Casimir bounds for a Heisenberg magnet on the infinite square lattice of coupled ladders

Site i has spin sᵢ and spin vector Sᵢ (ħ = 1), for which its name also stands. Letters name the sites of a cell, subscripts give the cell's coordinates, and H is the sum of h over all translations. Enclose the ground-state energy per cell, e₀, for
  (a) h = 5a₀₀·b₀₀ + 3a₁₀·b₀₀ + 5a₀₀·a₀₁ + 5b₀₀·b₀₁, with all spins 1
  (b) h = 3a₀₀·b₀₀ + a₁₀·b₀₀ + 3a₀₀·a₀₁ + 3b₀₀·b₀₁, with all spins 3/2
  (c) h = 4a₀₀·b₀₀ + 4a₁₀·b₀₀ + a₀₀·a₀₁ + b₀₀·b₀₁, with all spins 3/2
  (d) h = 3a₀₀·b₀₀ + 4a₁₀·b₀₀ + 5a₀₀·a₀₁ + 5b₀₀·b₀₁, with all spins 1

(a) Giving each term its own lowest eigenvalue, e₀ ≥ −36. Larger blocks can do better, and the addition of angular momenta solves some of them. Translates of a term count as the same term.

If the spins of two groups of sites add up to p ≥ q, the scalar product of their spin vectors is at least −q(p + 1). Allowing stars (a site with some of its neighbours), write h as the sum of the left sides in
  (5/2)a₁₁·(a₁₀ + b₀₁ + b₁₁ + a₁₂) ≥ −(5/2)·1·5 = −25/2
  2b₀₁·(b₀₀ + a₀₁ + b₀₂) ≥ −2·1·4 = −8
  (1/2)b₀₁·(b₀₀ + a₀₁ + a₁₁ + b₀₂) ≥ −(1/2)·1·5 = −5/2
The shared terms add up: (5/2)·2 = 5 for a₀₀·a₀₁; 5/2 + 1/2 = 3 for a₁₀·b₀₀; 5/2 + 2 + 1/2 = 5 for a₀₀·b₀₀; 2·2 + (1/2)·2 = 5 for b₀₀·b₀₁. So e₀ ≥ −23. Allowing bipartite blocks (two groups with every bond between them) gains nothing.

For an upper bound, take the state, repeated under the translations (x, y) with y even, with
  a₀₀ᶻ = b₀₁ᶻ = 1, a₀₁ᶻ = b₀₀ᶻ = −1
A bond between separate factors of the state gives ⟨Sᵢᶻ⟩⟨Sⱼᶻ⟩. Two cells give e₀ ≤ [5·(−1) + 3·(−1) + 5·(−1) + 5·(−1) + 5·(−1) + 3·(−1) + 5·(−1) + 5·(−1)]/2 = −18.

Hence −23 ≤ e₀ ≤ −18, a gap of 28% of the trial energy's depth below the spectrum's mean (at 0).

(b) Term by term, e₀ ≥ −75/2.

Allowing stars, write h as the sum of the left sides in
  (1/2)a₀₁·(a₀₀ + b₀₁ + a₀₂) ≥ −(1/2)·(3/2)·(11/2) = −33/8
  a₁₁·(a₁₀ + b₀₁ + b₁₁ + a₁₂) ≥ −(3/2)·7 = −21/2
  (3/2)b₀₁·(b₀₀ + a₀₁ + b₀₂) ≥ −(3/2)·(3/2)·(11/2) = −99/8
Here (1/2)·2 + 1·2 = 3 for a₀₀·a₀₁; 1/2 + 1 + 3/2 = 3 for a₀₀·b₀₀; (3/2)·2 = 3 for b₀₀·b₀₁. So e₀ ≥ −27. Allowing bipartite blocks gains nothing.

For an upper bound, take the state, repeated under the translations (x, y) with y even, with
  a₀₀ᶻ = b₀₁ᶻ = 3/2, a₀₁ᶻ = b₀₀ᶻ = −3/2
Two cells give e₀ ≤ [3·(3/2)·(−3/2) + (−3/2)·(3/2) + 3·(3/2)·(−3/2) + 3·(−3/2)·(3/2) + 3·(−3/2)·(3/2) + (3/2)·(−3/2) + 3·(−3/2)·(3/2) + 3·(3/2)·(−3/2)]/2 = −45/2 = −22.5.

Hence −27 ≤ e₀ ≤ −22.5, a gap of 20% of the trial energy's depth below the spectrum's mean (at 0).

(c) Term by term, e₀ ≥ −75/2.

Allowing stars, write h as the sum of the left sides in
  3a₁₀·(b₀₀ + b₁₀) ≥ −3·(3/2)·4 = −18
  (1/2)a₁₁·(a₁₀ + b₀₁ + b₁₁ + a₁₂) ≥ −(1/2)·(3/2)·7 = −21/4
  (1/2)b₀₁·(b₀₀ + a₀₁ + a₁₁ + b₀₂) ≥ −21/4
Here 3 + 1/2 + 1/2 = 4 for a₁₀·b₀₀, a₀₀·b₀₀; (1/2)·2 = 1 for a₀₀·a₀₁, b₀₀·b₀₁. So e₀ ≥ −57/2 = −28.5. Allowing bipartite blocks gains nothing.

For an upper bound, take the state, repeated under the translations (x, y) with y even, with
  a₀₀ᶻ = b₀₁ᶻ = 3/2, a₀₁ᶻ = b₀₀ᶻ = −3/2
Two cells give e₀ ≤ [4·(3/2)·(−3/2) + 4·(−3/2)·(3/2) + (3/2)·(−3/2) + (−3/2)·(3/2) + 4·(−3/2)·(3/2) + 4·(3/2)·(−3/2) + (−3/2)·(3/2) + (3/2)·(−3/2)]/2 = −45/2 = −22.5.

Hence −28.5 ≤ e₀ ≤ −22.5, a gap of 27% of the trial energy's depth below the spectrum's mean (at 0).

(d) Term by term, e₀ ≥ −34.

Allowing stars, write h as the sum of the left sides in
  (5/2)a₁₁·(a₁₀ + b₀₁ + b₁₁ + a₁₂) ≥ −(5/2)·1·5 = −25/2
  b₀₁·(b₀₀ + b₀₂) ≥ −1·3 = −3
  b₀₁·(b₀₀ + a₁₁ + b₀₂) ≥ −1·4 = −4
  (1/2)b₀₁·(b₀₀ + a₀₁ + a₁₁ + b₀₂) ≥ −(1/2)·1·5 = −5/2
Here (5/2)·2 = 5 for a₀₀·a₀₁; 5/2 + 1 + 1/2 = 4 for a₁₀·b₀₀; 5/2 + 1/2 = 3 for a₀₀·b₀₀; 1·2 + 1·2 + (1/2)·2 = 5 for b₀₀·b₀₁. So e₀ ≥ −22. Allowing bipartite blocks gains nothing.

For an upper bound, take the state, repeated under the translations (x, y) with y even, with
  a₀₀ᶻ = b₀₁ᶻ = 1, a₀₁ᶻ = b₀₀ᶻ = −1
Two cells give e₀ ≤ [3·(−1) + 4·(−1) + 5·(−1) + 5·(−1) + 3·(−1) + 4·(−1) + 5·(−1) + 5·(−1)]/2 = −17.

Hence −22 ≤ e₀ ≤ −17, a gap of 29% of the trial energy's depth below the spectrum's mean (at 0).